An off-centre donor in a parabolic well and a perpendicular magnetic field

The confinement has ω_z = 1, and B = 3 lies along z. In effective atomic units and without spin, H = ½(p + A)² + ½(z − 2)² − 1/r, with A = (−1.5y, 1.5x, 0). Enclose E, the lowest level with L_z = m = 0, in the 3D continuum.

Bounds, including intermediate ones, are rounded outwards (lower ones down, upper ones up). Gaps and percentages come from the printed numbers.

In this sector H = H₀ − 1/r with H₀ = ½p² + 1.125ρ² + ½z² − 2z + 2, where ρ² = x² + y². Its transverse frequency is 1.5. Its spectrum in the sector starts at E₀ = 1.5 + 0.5·1 = 2.

Dropping the harmonic terms leaves the Coulomb level n = 1, so E ≥ −1/2. By the diamagnetic inequality, 0.255(p + A)² − 1/r ≥ −0.5/0.51. The rest of H is at least 1.0849, so E ≥ 0.1045. Giving 0.285p² to the attraction puts its level n = 1 at −0.5/0.57. Then H₀ − 0.285p² starts at 2·√0.43 ≥ 1.3114. Together, E ≥ 0.4342. From above, the trial function e^(−λr) with nℓ = 1s has ⟨H⟩ = 0.5λ² − λ + 2 + 2.75/λ², and λ = 1.9 gives E ≤ 2.6668.

To prove E ≥ ε, show that H − ε has no negative eigenvalue. For a share t of the kinetic energy, write H − ε = [t(p² + λ²)/2 − 1/r] + W. The bracket is diagonal in the Sturmians, which are Coulomb functions with the common exponent λ and ⟨1/r⟩ = 1. Its entries are tλn − 1, with n = radial nodes + ℓ + 1, so only the first few are negative. If W ≥ 0, then W ≥ WP(PWP)⁻¹PW for any projector P (Aronszajn), and with P on a few Sturmians that leaves a finite matrix. For one function φ, with w = ⟨s, Wφ⟩ on each Sturmian s, the determinant changes sign, so that one negative eigenvalue is lifted, if ⟨φ, Wφ⟩ + Σw²/(tλn − 1) < 0. Sturmians left out of a table have w = 0.

Take t = 0.27, λ = 2.2 and ε = 1.05. Then H₀ − 0.135p² starts at 2·√0.73 ≥ 1.7088. That is at least ε + tλ²/2 = 1.7034, so W ≥ 0. For the single Sturmian φ with nℓ = 1s,
  Wφ = [1.606/r − 1.47 + 1.125ρ² + ½z² − 2z]φ.
The table has each operator's element between s and φ at λ = 1. By scaling, w is their sum with the weights −1.47/2.2 ≈ −0.668182, 1.125/2.2³ ≈ 0.105654, 0.5/2.2³ ≈ 0.0469572 and −2/2.2² ≈ −0.413223, plus 1.606 for s = φ.
s (nℓ) | overlap | ρ² | z² | z | w | tλn − 1 | w²/(tλn − 1)
1s | 1 | 2 | 1 | 0 | 1.196 | −0.406 | −3.523
2s | −√2/2 | −3√2 | −3√2/2 | 0 | −0.07539 | 0.188 | 0.03023
2p | 0 | 0 | 0 | √2 | −0.5844 | 0.188 | 1.817
3s | 0 | 2√3 | √3 | 0 | 0.4473 | 0.782 | 0.2559
3p | 0 | 0 | 0 | −√2/2 | 0.2922 | 0.782 | 0.1092
3d | 0 | −√6 | √6 | 0 | −0.1438 | 0.782 | 0.02644
4s | 0 | −1 | −1/2 | 0 | −0.1291 | 1.376 | 0.01211
4d | 0 | 1 | −1 | 0 | 0.05870 | 1.376 | 0.0025
The last column and ⟨φ, Wφ⟩ = 1.196 add up to −0.074 < 0. That lifts the bracket's only negative entry, so E ≥ 1.05.

A mixture φ = Σ c·s does better, at t = 0.28, λ = 1.8 and ε = 1.17. Then H₀ − 0.14p² starts at 2·√0.72 ≥ 1.6970. That covers ε + tλ²/2 = 1.6236. With ⟨X⟩ for ⟨s, Xφ⟩ at λ = 1.8,
  w = ⟨s, Wφ⟩ = 1.296·n·c − 0.79⟨1⟩ + 1.125⟨ρ²⟩ + 0.5⟨z²⟩ − 2⟨z⟩.
s (nℓ) | c | ⟨1⟩ | ⟨ρ²⟩ | ⟨z²⟩ | ⟨z⟩ | w | tλn − 1 | w²/(tλn − 1)
1s | 15 | 7.940 | 4.417 | 2.208 | 1.309 | 16.62 | −0.496 | −556.9
2s | 1 | −4.7814 | −8.5116 | −4.2558 | −2.7778 | 0.2215 | 0.008 | 6.133
2p | 3 | 3.3333 | 3.0864 | 4.6296 | 5.6214 | −0.3131 | 0.008 | 12.25
3s | 0 | −0.6804 | 5.550 | 2.775 | 2.268 | 3.633 | 0.512 | 25.78
3p | 0 | −1.667 | −4.630 | −6.944 | −2.039 | −3.286 | 0.512 | 21.09
3d | 0 | 0 | −4.815 | 4.815 | 3.208 | −9.425 | 0.512 | 173.5
4s | 0 | 0 | −0.3896 | −0.1948 | −0.6547 | 0.7737 | 1.016 | 0.59
4p | 0 | 0 | 2.928 | 4.392 | −0.4880 | 6.466 | 1.016 | 41.15
4d | 0 | 0 | 1.1171 | −1.1171 | −1.3095 | 3.317 | 1.016 | 10.83
4f | 0 | 0 | −3.904 | 3.904 | 0 | −2.440 | 1.016 | 5.860
5s | 0 | 0 | −0.5422 | −0.2711 | 0 | −0.7455 | 1.52 | 0.37
5p | 0 | 0 | −0.6901 | −1.035 | 0 | −1.294 | 1.52 | 1.1
5d | 0 | 0 | 0.4537 | −0.4537 | 0 | 0.2836 | 1.52 | 0.053
5f | 0 | 0 | 1.3803 | −1.3803 | 0 | 0.8627 | 1.52 | 0.49
Here Σ cw = 248.6 and the last column sums to −257.7. Their total is negative, so E ≥ 1.17.

Now P takes all Sturmians with n ≤ N. The upper bound is Rayleigh–Ritz's in the same shells, with its own λ, and both are checked in interval arithmetic.
N | functions | λ | t | lower | upper | gap/binding | seconds, given λ
1 | 1 | 2.3 | 0.25 | 1.04 | 2.7 | 2.8 | 0.01
2 | 3 | 2.4 | 0.192 | 1.23 | 2.08 | 1.4 | 0.02
3 | 6 | 2.5 | 0.16 | 1.333 | 1.76 | 0.72 | 0.01
5 | 15 | 2.5 | 0.1453 | 1.394 | 1.492 | 0.17 | 0.02
7 | 28 | 3 | 0.1076 | 1.4051 | 1.422 | 0.029 | 0.02
10 | 55 | 3 | 0.1072 | 1.40694 | 1.40779 | 0.0014 | 0.04
14 | 105 | 4 | 0.06574 | 1.407135 | 1.4071573 | 3.8e-5 | 0.1
20 | 210 | 5 | 0.04387 | 1.407152884 | 1.407152930 | 7.8e-8 | 0.3
λ and t are only roughly tuned in each row, so a row can do worse than an earlier bound. The binding energy obeys 0.592847070 ≤ E₀ − E ≤ 0.592847116, and relative gaps use its lower end. The earlier lower bounds fall short of the best upper one by 322% (free atom), 220% (diamagnetic inequality), 164% (shared kinetic energy), 60% (one-function projection) and 40% (mixture).

Keeping only the lowest angular momenta, at N = 14 and the same λ, with t searched afresh:
max ℓ | its weight in ψ at N = 20 (uncertified) | lower | upper
0 | 0.3246 | 0.82 | 2.6
1 | 0.3442 | 1.19 | 1.99
2 | 0.1970 | 1.335 | 1.71
3 | 0.0865 | 1.386 | 1.55
4 | 0.0323 | 1.4012 | 1.467

The best Ritz function's moments (uncertified), with the first trial's in brackets, are ⟨1/r⟩ ≈ 0.719 (1.90), ⟨ρ²⟩ ≈ 0.619 (0.554), ⟨z²⟩ ≈ 3.07 (0.277) and ⟨z⟩ ≈ 1.56 (0).

Other levels, bounded the same way:
sector | level | lower | upper | level − E ≥ | ≤
m = −1 | 1 | 1.50632 | 1.50637 | 0.09916 | 0.09922
m = −2 | 1 | 1.55276 | 1.55277 | 0.14560 | 0.14562
m = −3 | 1 | 1.58505 | 1.58506 | 0.17789 | 0.17791

The sector's lowest level of H + gz is concave in g, and its slope is the mean ⟨z⟩. So the chords between lower bounds at ±g and E ≤ 1.407152930 enclose that mean.
g | lower at g | lower at −g | mean ≥ | ≤
0.6 | 2.085955749 | 0.206991790 | 1.13 | 2.01
0.06 | 1.498250159 | 1.310509807 | 1.518 | 1.611
0.006 | 1.416512560 | 1.397737708 | 1.5599 | 1.5693